# A lower bound on the energy of every unrestricted Hartree–Fock determinant with a given spin projection: 4 electrons in 4 orbitals of CoCH₃ with its Co–C bond stretched to 2.25 Å

CoCH₃, with its Co–C bond stretched from 1.93 to 2.25 Å. We keep 4 electrons in 4 localized ROHF/def2-SVP orbitals of the triplet, and freeze the other 32. Filled in the mean field: 1 = σ(Co–C). Half filled: 2 = d′(Co), 3 = d(Co). Empty: 4 = σ*(Co–C).

H = Σ h_pq E_pq + ½ Σ (pq|rs) (E_pq E_rs − δ_qr E_ps), where E_pq = a†_p↑ a_q↑ + a†_p↓ a_q↓. It is defined by these rounded integrals, in units of 10 millihartree, with h_pq = h_qp and (pq|rs) = (qp|rs) = (rs|pq). Any others are zero.
h11 = −145, h22 = −194, h33 = −194, h44 = −118, h14 = −2
(11|11) = 47, (11|22) = 32, (11|33) = 32, (11|44) = 33, (22|22) = 94, (22|33) = 85, (22|44) = 37, (33|33) = 94, (33|44) = 37, (44|44) = 31
(14|14) = 9, (23|23) = 4, (24|24) = 1, (34|34) = 1
(11|14) = −10, (22|14) = 6, (33|14) = 6, (44|14) = −3

Proved bounds are rounded outwards, and the gaps between them come from the printed numbers. Means, estimates and other approximate numbers below are rounded one at a time, so a list of them can miss its exact total in the last digit, and one that shows as zero may just be small.

Let E be the lowest energy of any single determinant with three up and one down electron, whose orbitals are real combinations of these and may differ between the spins. A self-consistent field calculation finds only a stationary point. The aim is to prove how far below it the global minimum can be.

## The energy as a quadratic polynomial

A determinant is described by a density matrix γ for each spin, which is symmetric, has γ² = γ, and has the number of electrons as its trace. The mean-field determinant |2↑↑0⟩ has the energy −422. If δ↑ and δ↓ are the changes in γ from it, and δ is their sum, the energy changes by exactly
Σ_σ tr F_σ δ_σ + ½ Σ (pq|rs) δ_pq δ_rs − ½ Σ_σ Σ (pr|qs) δ_σpq δ_σrs.
Its Fock matrix F_σpq = h_pq + Σ (pq|rs)(γ↑ + γ↓)_rs − Σ (pr|qs) γ_σrs is
for spin up: F11 = −34, F22 = −49, F33 = −49, F44 = 11
for spin down: F11 = −34, F22 = 49, F33 = 49, F44 = 13
The exchange term makes this polynomial non-convex. But we may add Σ_σ tr Λ_σ (γ_σ² − γ_σ) for any symmetric matrices Λ, as that is zero for every determinant. It adds tr Λ δ² to the quadratic part. If that makes it positive definite, completing the square gives a lower bound. We settle for the first such bound that comes within 2 millihartree of our upper bound, if one does.

## The natural multipliers

To cancel the linear terms among the filled orbitals and among the empty ones, take Λ = γ (μ − F) γ + (1 − γ)(F − μ)(1 − γ), where μ is free because the trace of δ_σ is zero. That leaves only the elements of F between filled and empty orbitals, which vanish at a stationary point. Choose μ to make the quadratic part as positive as possible:
for spin up, μ = 4: Λ11 = 38, Λ22 = 53, Λ33 = 53, Λ44 = 7
for spin down, μ = −9: Λ11 = 25, Λ22 = 58, Λ33 = 58, Λ44 = 22

Two kinds of change are most likely to make the quadratic part negative, because they move the two spins oppositely and so cost no Coulomb energy. Let Δ = F_aa − F_ii, averaged over the spins that move. Rotating a filled orbital i towards an empty one a, with δ↑_ia = −δ↓_ia = x, gives 2x² (Δ − (ii|aa) − (ia|ia)). Moving occupation, with δ↑_aa = −δ↑_ii = −δ↓_aa = δ↓_ii = x, gives 2x² (Δ − ½ (ii|ii) − ½ (aa|aa) + (ia|ia)). When only one spin can move, either kind gives x² (Δ − (ii|aa) + (ia|ia)).

| i → a | Δ | bracket for rotating | bracket for moving occupation |
| --- | --- | --- | --- |
| 1 → 2, down only | 83 | 51 | 51 |
| 1 → 3, down only | 83 | 51 | 51 |
| 1 → 4 | 46 | 4 | 16 |
| 2 → 4, up only | 60 | 24 | 24 |
| 3 → 4, up only | 60 | 24 | 24 |

Here the quadratic part isn't positive. Its lowest eigenvalue, for tr δ↑² + tr δ↓² = 1, is about −2.9. For example, with the nonzero elements
δ↑22 = 1, δ↑33 = 1, δ↑44 = −2, δ↑14 = 1, δ↓11 = 1, δ↓22 = −1, δ↓33 = −1, δ↓44 = 1, δ↓14 = −1
it is −27. Either there is a lower determinant, or these multipliers are too weak to show that there isn't.

Going downhill numerically from 40 random starts finds nothing that is even a millihartree lower.

## Using the limits on the occupations

So far nothing says directly that each occupation lies between 0 and 1. The term (pp|pp) δ↑_pp δ↓_pp can then be negative even for a filled or an empty orbital, by taking one spin's occupation outside that range. But γ↑_pp γ↓_pp and (1 − γ↑_pp)(1 − γ↓_pp) are nonnegative, so we may subtract multiples of them, which cancels part of that term. Tuning for the most positive quadratic part, with a penalty on large multiples, and then rounding, subtract
47(1 − γ↑11)(1 − γ↓11) + 10 γ↑44 γ↓44

With the same rule for Λ about this determinant, the best choice is μ = −8 for spin up and μ = −7 for spin down.

The quadratic part's lowest eigenvalue is then about −0.91, which isn't enough.

## Tuning all the multipliers

Large enough multipliers always make the quadratic part positive, but they leave a linear term, and completing the square then costs something. Tuning all the multipliers numerically for the best bound, with a safety margin so that the quadratic part stays positive when they are rounded, gives
for spin up: Λ11 = 27.2, Λ22 = 42.2, Λ33 = 42.2, Λ44 = 17.8, Λ14 = −3.6
for spin down: Λ11 = 27.5, Λ22 = 55.5, Λ33 = 55.5, Λ44 = 19.5
and, in place of any earlier ones, the nonnegative products to subtract are 44.1(1 − γ↑11)(1 − γ↓11) + 7.4 γ↑44 γ↓44.

An exact Cholesky factorization shows that the quadratic part is positive definite on traceless δ↑ and δ↓. Its lowest eigenvalue, for tr δ↑² + tr δ↓² = 1, is about 0.17. There is no linear term, so E ≥ −422.00.

## What correlation adds

Let E′ be the lowest energy of any state of 4 electrons.

H is small enough to diagonalize numerically, so we use the ground state and its energy to choose a short trial state, allowing up to six configurations and 20 determinants in all. For an upper bound, mix these configurations, where |2↑↑0⟩ means a†_1↑ a†_1↓ a†_2↑ a†_3↑ acting on the vacuum, and so on:
φ1 = |2↑↑0⟩
φ2 = |0↑↑2⟩
The determinant |2↑↑0⟩ has the energy −2·145 − 194 − 194 + 47 + 2·32 + 2·32 + 85 − 4 = −422. By the Slater–Condon rules, the lower triangle of ⟨φi|H + 422|φj⟩ is
φ1: 0
φ2: 9, 56
Take ψ′ = 20 φ1 − 3 φ2. Then ⟨ψ′|H + 422|ψ′⟩ = −576 and ⟨ψ′|ψ′⟩ = 409, so E′ ≤ −422 − 576/409 ≤ −423.40.

So no such determinant comes within 1.4 of the true energy.

## Result

So it is proved that E = −422 exactly: the mean-field determinant is the global minimum.

# The same method for 4 electrons in 4 orbitals of CoCH₃ with its Co–C bond stretched to 2.70 Å

CoCH₃, with its Co–C bond stretched from 1.93 to 2.70 Å. We keep 4 electrons in 4 localized ROHF/def2-SVP orbitals of the triplet, and freeze the other 32. Filled in the mean field: 1 = σ(Co–C). Half filled: 2 = d′(Co), 3 = d(Co). Empty: 4 = σ*(Co–C).

H = Σ h_pq E_pq + ½ Σ (pq|rs) (E_pq E_rs − δ_qr E_ps), where E_pq = a†_p↑ a_q↑ + a†_p↓ a_q↓. It is defined by these rounded integrals, in units of 10 millihartree, with h_pq = h_qp and (pq|rs) = (qp|rs) = (rs|pq). Any others are zero.
h11 = −126, h22 = −183, h33 = −183, h44 = −110, h14 = −2
(11|11) = 43, (11|22) = 27, (11|33) = 27, (11|44) = 31, (22|22) = 93, (22|33) = 85, (22|44) = 34, (33|33) = 93, (33|44) = 34, (44|44) = 29
(14|14) = 9, (23|23) = 4, (24|24) = 1, (34|34) = 1
(11|14) = −10, (22|14) = 7, (33|14) = 7, (44|14) = −3

Let E be the lowest energy of any single determinant with three up and one down electron, whose orbitals are real combinations of these and may differ between the spins.

## The energy as a quadratic polynomial

The mean-field determinant |2↑↑0⟩ has the energy −386.
Its Fock matrix F_σpq = h_pq + Σ (pq|rs)(γ↑ + γ↓)_rs − Σ (pr|qs) γ_σrs is
for spin up: F11 = −29, F22 = −48, F33 = −48, F44 = 9, F14 = 2
for spin down: F11 = −29, F22 = 49, F33 = 49, F44 = 11, F14 = 2

## The natural multipliers

Choose μ to make the quadratic part as positive as possible:
for spin up, μ = 5: Λ11 = 34, Λ22 = 53, Λ33 = 53, Λ44 = 4
for spin down, μ = −6: Λ11 = 23, Λ22 = 55, Λ33 = 55, Λ44 = 17

| i → a | Δ | bracket for rotating | bracket for moving occupation |
| --- | --- | --- | --- |
| 1 → 2, down only | 78 | 51 | 51 |
| 1 → 3, down only | 78 | 51 | 51 |
| 1 → 4 | 39 | −1 | 12 |
| 2 → 4, up only | 57 | 24 | 24 |
| 3 → 4, up only | 57 | 24 | 24 |

Here the quadratic part isn't positive. Its lowest eigenvalue, for tr δ↑² + tr δ↓² = 1, is about −4.7. For example, with the nonzero elements
δ↑22 = 1, δ↑33 = 1, δ↑44 = −2, δ↑14 = 1, δ↓11 = 1, δ↓22 = −1, δ↓33 = −1, δ↓44 = 1, δ↓14 = −1
it is −54. Either there is a lower determinant, or these multipliers are too weak to show that there isn't.

## A lower determinant

Going downhill numerically from 40 random starts, and keeping the lowest result, leads to these orbitals, as unnormalized combinations of orbitals 1 to 4:
for spin up: (1, 0, 0, −0.16), (0, 1, 0, 0) and (0, 0, 1, 0)
for spin down: (1, 0, 0, 0.04)
Its occupations are about (1.97, 1.00, 1.00, 0.03), and its mean of S² is about 2.04. Evaluating its energy exactly gives E ≤ −386.24, which is about 0.24 below the mean field.

Its Fock matrix, which the working uses unrounded, has these elements, apart from any that round to zero:
for spin up: F11 = −29.3, F22 = −49.5, F33 = −49.5, F44 = 8.2, F14 = 6.2
for spin down: F11 = −26.1, F22 = 47.6, F33 = 47.6, F44 = 11.9, F14 = −1.5

With the same rule for Λ about this determinant, the best choice is μ = 8 for spin up and μ = −7 for spin down.

The quadratic part's lowest eigenvalue is then about −3.0, which isn't enough.

## Using the limits on the occupations

Tuning for the most positive quadratic part, with a penalty on large multiples, and then rounding, subtract
2(1 − γ↑11)(1 − γ↓11) + 16 γ↑44 γ↓44

With the same rule for Λ about this determinant, the best choice is μ = 10 for spin up and μ = 4 for spin down.

The quadratic part's lowest eigenvalue is then about −2.4, which isn't enough.

## Tuning all the multipliers

Tuning all the multipliers numerically for the best bound, with a safety margin so that the quadratic part stays positive when they are rounded, gives
for spin up: Λ11 = 33.5, Λ22 = 48.4, Λ33 = 48.4, Λ44 = 8.3, Λ14 = −4
for spin down: Λ11 = 30.9, Λ22 = 49.8, Λ33 = 49.8, Λ44 = 12.8, Λ14 = −6.1
and, in place of any earlier ones, the nonnegative products to subtract are 10.4 γ↑44 γ↓44.

An exact Cholesky factorization shows that the quadratic part is positive definite on traceless δ↑ and δ↓. Its lowest eigenvalue, for tr δ↑² + tr δ↓² = 1, is about 0.16. Completing the square on the linear terms that remain puts the polynomial's minimum at most 0.5 below −386.24, so E ≥ −386.74.

That leaves room for a lower determinant, so we try 260 more random starts, but they do no better than the first 40.

## What correlation adds

Let E′ be the lowest energy of any state of 4 electrons.

H is small enough to diagonalize numerically, so we use the ground state and its energy to choose a short trial state, allowing up to six configurations and 20 determinants in all. For an upper bound, mix these configurations, where |2↑↑0⟩ means a†_1↑ a†_1↓ a†_2↑ a†_3↑ acting on the vacuum, and so on:
φ1 = |2↑↑0⟩
φ2 = |0↑↑2⟩
The determinant |2↑↑0⟩ has the energy −2·126 − 183 − 183 + 43 + 2·27 + 2·27 + 85 − 4 = −386. By the Slater–Condon rules, the lower triangle of ⟨φi|H + 386|φj⟩ is
φ1: 0
φ2: 9, 44
Take ψ′ = 10 φ1 − 2 φ2. Then ⟨ψ′|H + 386|ψ′⟩ = −184 and ⟨ψ′|ψ′⟩ = 104, so E′ ≤ −386 − 184/104 ≤ −387.76.

So no such determinant comes within 1.02 of the true energy.

## Result

So −386.74 ≤ E ≤ −386.24 is proved for this Hamiltonian. No such determinant is more than 0.50 below the one that was found.

# The same method for 4 electrons in 4 orbitals of CoCH₃ with its Co–C bond stretched to 4.85 Å

CoCH₃, with its Co–C bond stretched from 1.93 to 4.85 Å. We keep 4 electrons in 4 localized ROHF/def2-SVP orbitals of the triplet, and freeze the other 32. Filled in the mean field: 1 = σ(Co–C). Half filled: 2 = d′(Co), 3 = d(Co). Empty: 4 = σ*(Co–C).

H = Σ h_pq E_pq + ½ Σ (pq|rs) (E_pq E_rs − δ_qr E_ps), where E_pq = a†_p↑ a_q↑ + a†_p↓ a_q↓. It is defined by these rounded integrals, in units of 10 millihartree, with h_pq = h_qp and (pq|rs) = (qp|rs) = (rs|pq). Any others are zero.
h11 = −89, h22 = −168, h33 = −168, h44 = −96, h14 = −7
(11|11) = 33, (11|22) = 18, (11|33) = 18, (11|44) = 25, (22|22) = 93, (22|33) = 85, (22|44) = 28, (33|33) = 93, (33|44) = 28, (44|44) = 25
(14|14) = 12, (23|23) = 4
(11|14) = −12, (22|14) = 9, (33|14) = 9, (44|14) = −3

Let E be the lowest energy of any single determinant with three up and one down electron, whose orbitals are real combinations of these and may differ between the spins.

## The energy as a quadratic polynomial

The mean-field determinant |2↑↑0⟩ has the energy −328.
Its Fock matrix F_σpq = h_pq + Σ (pq|rs)(γ↑ + γ↓)_rs − Σ (pr|qs) γ_σrs is
for spin up: F11 = −20, F22 = −51, F33 = −51, F44 = −2, F14 = −1
for spin down: F11 = −20, F22 = 46, F33 = 46, F44 = −2, F14 = −1

## The natural multipliers

Choose μ to make the quadratic part as positive as possible:
for spin up, μ = 9: Λ11 = 29, Λ22 = 60, Λ33 = 60, Λ44 = −11
for spin down, μ = −6: Λ11 = 14, Λ22 = 52, Λ33 = 52, Λ44 = 4

| i → a | Δ | bracket for rotating | bracket for moving occupation |
| --- | --- | --- | --- |
| 1 → 2, down only | 66 | 48 | 48 |
| 1 → 3, down only | 66 | 48 | 48 |
| 1 → 4 | 18 | −19 | 1 |
| 2 → 4, up only | 49 | 21 | 21 |
| 3 → 4, up only | 49 | 21 | 21 |

Here the quadratic part isn't positive. Its lowest eigenvalue, for tr δ↑² + tr δ↓² = 1, is about −13. For example, with the nonzero elements
δ↑11 = 1, δ↑22 = 1, δ↑33 = 1, δ↑44 = −3, δ↓22 = −1, δ↓33 = −1, δ↓44 = 2
it is −163. Either there is a lower determinant, or these multipliers are too weak to show that there isn't.

## A lower determinant

Going downhill numerically from 40 random starts, and keeping the lowest result, leads to these orbitals, as unnormalized combinations of orbitals 1 to 4:
for spin up: (1, 0, 0, 1.04), (0, 1, 0, 0) and (0, 0, 1, 0)
for spin down: (1, 0, 0, −0.58)
Its occupations are about (1.23, 1.00, 1.00, 0.77), and its mean of S² is about 2.94. Evaluating its energy exactly gives E ≤ −335.43, which is about 7.43 below the mean field.

Its Fock matrix, which the working uses unrounded, has these elements, apart from any that round to zero:
for spin up: F11 = −4.8, F22 = −42.1, F33 = −42.1, F44 = −6.2, F14 = −15.6
for spin down: F11 = −32.9, F22 = 54.9, F33 = 54.9, F44 = −8.3, F14 = 21.3

With the same rule for Λ about this determinant, the best choice is μ = −4 for spin up and μ = −3 for spin down.

The quadratic part's lowest eigenvalue is then about −3.2, which isn't enough.

## Using the limits on the occupations

Tuning for the most positive quadratic part, with a penalty on large multiples, and then rounding, subtract
47(1 − γ↑11)(1 − γ↓11) + 4 γ↑44 γ↓44

With the same rule for Λ about this determinant, the best choice is μ = −1 for spin up and μ = 0 for spin down.

The quadratic part's lowest eigenvalue is then about −0.61, which isn't enough.

## Tuning all the multipliers

Tuning all the multipliers numerically for the best bound, with a safety margin so that the quadratic part stays positive when they are rounded, gives
for spin up: Λ11 = 25.5, Λ22 = 41.9, Λ33 = 41.9, Λ44 = 20.2, Λ14 = −7.2
for spin down: Λ11 = 18.6, Λ22 = 54.7, Λ33 = 54.7, Λ44 = 17.9, Λ14 = −7.9
and, in place of any earlier ones, the nonnegative products to subtract are 3.5(1 − γ↑11)(1 − γ↓11).

An exact Cholesky factorization shows that the quadratic part is positive definite on traceless δ↑ and δ↓. Its lowest eigenvalue, for tr δ↑² + tr δ↓² = 1, is about 0.14. Completing the square on the linear terms that remain puts the polynomial's minimum at most 2.34 below −335.43, so E ≥ −337.77.

That leaves room for a lower determinant, so we try 260 more random starts, but they do no better than the first 40.

## Result

So −337.77 ≤ E ≤ −335.43 is proved for this Hamiltonian. No such determinant is more than 2.34 below the one that was found.

# The same method for one N–F σ bond and two lone pairs of trans-difluorodiazene with its N3–F4 bond stretched to 2.10 Å

trans-difluorodiazene (F₂N₂, SMILES F/N=N/F, with its heavy atoms numbered from the left), with its N3–F4 bond stretched from 1.35 to 2.10 Å. It lies in the xy plane. We keep 6 electrons in 4 localized RHF/cc-pVDZ orbitals, and freeze the other 26. Filled in the mean field: 1 = σ(N3–F4), 2 = p(F4), 3 = pz(F4). Empty: 4 = σ*(N3–F4).

H = Σ h_pq E_pq + ½ Σ (pq|rs) (E_pq E_rs − δ_qr E_ps), where E_pq = a†_p↑ a_q↑ + a†_p↓ a_q↓. It is defined by these rounded integrals, in units of 5 millihartree, with h_pq = h_qp and (pq|rs) = (qp|rs) = (rs|pq). Any others are zero.
h11 = −707, h22 = −855, h33 = −855, h44 = −508, h12 = 1, h14 = 212, h24 = −3
(11|11) = 119, (11|22) = 124, (11|33) = 124, (11|44) = 101, (22|22) = 180, (22|33) = 162, (22|44) = 88, (33|33) = 180, (33|44) = 88, (44|44) = 115
(12|12) = 6, (13|13) = 6, (14|14) = 42, (23|23) = 9, (24|24) = 3, (34|34) = 3
(11|14) = −24, (22|14) = −49, (22|24) = 1, (33|14) = −49, (33|24) = 1, (44|14) = 9
(12|24) = −4, (13|34) = −4

Let E be the lowest energy of any single determinant with three up and three down electrons, whose orbitals are real combinations of these and may differ between the spins.

## The energy as a quadratic polynomial

The mean-field determinant |2220⟩ has the energy −2757.
Its Fock matrix F_σpq = h_pq + Σ (pq|rs)(γ↑ + γ↓)_rs − Σ (pr|qs) γ_σrs is
for both spins: F11 = −104, F22 = −118, F33 = −118, F44 = −2, F12 = 1

## The natural multipliers

Choose μ to make the quadratic part as positive as possible:
for both spins, μ = −45: Λ11 = 59, Λ22 = 73, Λ33 = 73, Λ44 = 43, Λ12 = −1

| i → a | Δ | bracket for rotating | bracket for moving occupation |
| --- | --- | --- | --- |
| 1 → 4 | 102 | −41 | 27 |
| 2 → 4 | 116 | 25 | −28.5 |
| 3 → 4 | 116 | 25 | −28.5 |

Here the quadratic part isn't positive. Its lowest eigenvalue, for tr δ↑² + tr δ↓² = 1, is about −27. For example, with the nonzero elements
δ↑22 = −1, δ↑33 = −1, δ↑44 = 2, δ↑14 = 1, δ↓22 = 1, δ↓33 = 1, δ↓44 = −2, δ↓14 = −1
it is −364. Either there is a lower determinant, or these multipliers are too weak to show that there isn't.

## A lower determinant

Going downhill numerically from 40 random starts, and keeping the lowest result, leads to these orbitals, as unnormalized combinations of orbitals 1 to 4:
for spin up: (1, 0, 0, −0.46), (0, 1, 0, 0) and (0, 0, 1, 0)
for spin down: (1, 0, 0, 0.65), (0, 1, 0, 0.05) and (0, 0, 1, 0)
Its occupations are about (1.53, 2.00, 2.00, 0.47), and its mean of S² is about 0.72. Evaluating its energy exactly gives E ≤ −2766.40, which is about 9.40 below the mean field.

Its Fock matrix, which the working uses unrounded, has these elements, apart from any that round to zero:
for spin up: F11 = −121, F22 = −145.1, F33 = −145, F44 = 0.1, F12 = 0.4, F14 = 70.6, F24 = 0.4
for spin down: F11 = −71.5, F22 = −137.8, F33 = −138, F44 = −24, F12 = 5.3, F14 = −53, F24 = −4

With the same rule for Λ about this determinant, the best choice is μ = −58 for spin up and μ = −61 for spin down.

The quadratic part's lowest eigenvalue is then about −7.5, which isn't enough.

## Using the limits on the occupations

Tuning for the most positive quadratic part, with a penalty on large multiples, and then rounding, subtract
3(1 − γ↑11)(1 − γ↓11) + (1 − γ↑22)(1 − γ↓22) + 38 γ↑44 γ↓44

With the same rule for Λ about this determinant, the best choice is μ = −50 for spin up and μ = −64 for spin down.

The quadratic part's lowest eigenvalue is then about −6.7, which isn't enough.

## Tuning all the multipliers

Tuning all the multipliers numerically for the best bound, with a safety margin so that the quadratic part stays positive when they are rounded, gives
for spin up: Λ11 = 98.4, Λ22 = 87.4, Λ33 = 87.4, Λ44 = 58.2, Λ14 = 1.7, Λ24 = 0.6
for spin down: Λ11 = 96.4, Λ22 = 85.6, Λ33 = 85.6, Λ44 = 63.3, Λ12 = 0.1, Λ14 = 1.1, Λ24 = 0.7
and, in place of any earlier ones, the nonnegative products to subtract are 36.8(1 − γ↑22)(1 − γ↓22) + 36.7(1 − γ↑33)(1 − γ↓33).

An exact Cholesky factorization shows that the quadratic part is positive definite on traceless δ↑ and δ↓. Its lowest eigenvalue, for tr δ↑² + tr δ↓² = 1, is about 0.27. Completing the square on the linear terms that remain puts the polynomial's minimum at most 5.62 below −2766.4, so E ≥ −2772.02.

That leaves room for a lower determinant, so we try 260 more random starts, but they do no better than the first 40.

## What correlation adds

Let E′ be the lowest energy of any state of 6 electrons.

H is small enough to diagonalize numerically, so we use the ground state and its energy to choose a short trial state, allowing up to six configurations and 20 determinants in all. For an upper bound, mix these configurations, where |↑22↓⟩ means a†_1↑ a†_2↑ a†_2↓ a†_3↑ a†_3↓ a†_4↓ acting on the vacuum, and so on:
φ1 = |2220⟩
φ2 = |0222⟩
φ3 = |↑22↓⟩ − |↓22↑⟩
The determinant |2220⟩ has the energy −2·707 − 2·855 − 2·855 + 119 + 180 + 180 + 4·124 + 4·124 + 4·162 − 2·6 − 2·6 − 2·9 = −2757. By the Slater–Condon rules, the lower triangle of ⟨φi|H + 2757|φj⟩ is
φ1: 0
φ2: 42, 118
φ3: 0, 66, 170
Take ψ′ = 50 φ1 − 19 φ2 + 6 φ3. Then ⟨ψ′|H + 2757|ψ′⟩ = −46130 and ⟨ψ′|ψ′⟩ = 2933, so E′ ≤ −2757 − 46130/2933 ≤ −2772.72.

So no such determinant comes within 0.7 of the true energy.

## Result

So −2772.02 ≤ E ≤ −2766.40 is proved for this Hamiltonian. No such determinant is more than 5.62 below the one that was found.

# The same method for one N–F σ bond and two lone pairs of trans-difluorodiazene with its N3–F4 bond stretched to 2.90 Å

trans-difluorodiazene (F₂N₂, SMILES F/N=N/F, with its heavy atoms numbered from the left), with its N3–F4 bond stretched from 1.35 to 2.90 Å. It lies in the xy plane. We keep 6 electrons in 4 localized RHF/cc-pVDZ orbitals, and freeze the other 26. Filled in the mean field: 1 = σ(N3–F4), 2 = p(F4), 3 = pz(F4). Empty: 4 = σ*(N3–F4).

H = Σ h_pq E_pq + ½ Σ (pq|rs) (E_pq E_rs − δ_qr E_ps), where E_pq = a†_p↑ a_q↑ + a†_p↓ a_q↓. It is defined by these rounded integrals, in units of 5 millihartree, with h_pq = h_qp and (pq|rs) = (qp|rs) = (rs|pq). Any others are zero.
h11 = −656, h22 = −834, h33 = −834, h44 = −423, h14 = 232
(11|11) = 108, (11|22) = 120, (11|33) = 120, (11|44) = 84, (22|22) = 180, (22|33) = 162, (22|44) = 71, (33|33) = 180, (33|44) = 71, (44|44) = 104
(12|12) = 6, (13|13) = 6, (14|14) = 43, (23|23) = 9, (24|24) = 2, (34|34) = 2
(11|14) = −28, (22|14) = −53, (33|14) = −53, (44|14) = 15
(12|24) = −4, (13|34) = −4

Let E be the lowest energy of any single determinant with three up and three down electrons, whose orbitals are real combinations of these and may differ between the spins.

## The energy as a quadratic polynomial

The mean-field determinant |2220⟩ has the energy −2614.
Its Fock matrix F_σpq = h_pq + Σ (pq|rs)(γ↑ + γ↓)_rs − Σ (pr|qs) γ_σrs is
for both spins: F11 = −80, F22 = −105, F33 = −105, F44 = −18

## The natural multipliers

Choose μ to make the quadratic part as positive as possible:
for both spins, μ = −45: Λ11 = 35, Λ22 = 60, Λ33 = 60, Λ44 = 27

| i → a | Δ | bracket for rotating | bracket for moving occupation |
| --- | --- | --- | --- |
| 1 → 4 | 62 | −65 | −1 |
| 2 → 4 | 87 | 14 | −53 |
| 3 → 4 | 87 | 14 | −53 |

Here the quadratic part isn't positive. Its lowest eigenvalue, for tr δ↑² + tr δ↓² = 1, is about −43. For example, with the nonzero elements
δ↑22 = −1, δ↑33 = −1, δ↑44 = 2, δ↑14 = 1, δ↓22 = 1, δ↓33 = 1, δ↓44 = −2, δ↓14 = −1
it is −604. Either there is a lower determinant, or these multipliers are too weak to show that there isn't.

## A lower determinant

Going downhill numerically from 40 random starts, and keeping the lowest result, leads to these orbitals, as unnormalized combinations of orbitals 1 to 4:
for spin up: (1, 0, 0, −0.54), (0, 1, 0, 0) and (0, 0, 1, 0)
for spin down: (1, 0, 0, 1.1), (0, 1, 0, 0) and (0, 0, 1, 0)
Its occupations are about (1.23, 2.00, 2.00, 0.77), and its mean of S² is about 0.94. Evaluating its energy exactly gives E ≤ −2638.13, which is about 24.13 below the mean field.

Its Fock matrix, which the working uses unrounded, has these elements, apart from any that round to zero:
for spin up: F11 = −111.8, F22 = −153.8, F33 = −153.8, F44 = −1.4, F14 = 83.5
for spin down: F11 = −39.6, F22 = −145.2, F33 = −145.2, F44 = −48.5, F14 = −46.7

With the same rule for Λ about this determinant, the best choice is μ = −79 for spin up and μ = −63 for spin down.

The quadratic part's lowest eigenvalue is then about −7.8, which isn't enough.

## Using the limits on the occupations

Tuning for the most positive quadratic part, with a penalty on large multiples, and then rounding, subtract
8(1 − γ↑11)(1 − γ↓11) + 120 γ↑44 γ↓44

With the same rule for Λ about this determinant, the best choice is μ = −64 for spin up and μ = −68 for spin down.

The quadratic part's lowest eigenvalue is then about −4.2, which isn't enough.

## Tuning all the multipliers

Tuning all the multipliers numerically for the best bound, with a safety margin so that the quadratic part stays positive when they are rounded, gives
for spin up: Λ11 = 87.5, Λ22 = 85.8, Λ33 = 85.8, Λ44 = 61.7, Λ14 = 2.5
for spin down: Λ11 = 87.7, Λ22 = 85.8, Λ33 = 85.8, Λ44 = 63.8, Λ14 = 1.9
and, in place of any earlier ones, the nonnegative products to subtract are 20(1 − γ↑22)(1 − γ↓22) + 20(1 − γ↑33)(1 − γ↓33).

An exact Cholesky factorization shows that the quadratic part is positive definite on traceless δ↑ and δ↓. Its lowest eigenvalue, for tr δ↑² + tr δ↓² = 1, is about 0.29. Completing the square on the linear terms that remain puts the polynomial's minimum at most 9.95 below −2638.13, so E ≥ −2648.08.

That leaves room for a lower determinant, so we try 260 more random starts, but they do no better than the first 40.

## Result

So −2648.08 ≤ E ≤ −2638.13 is proved for this Hamiltonian. No such determinant is more than 9.95 below the one that was found.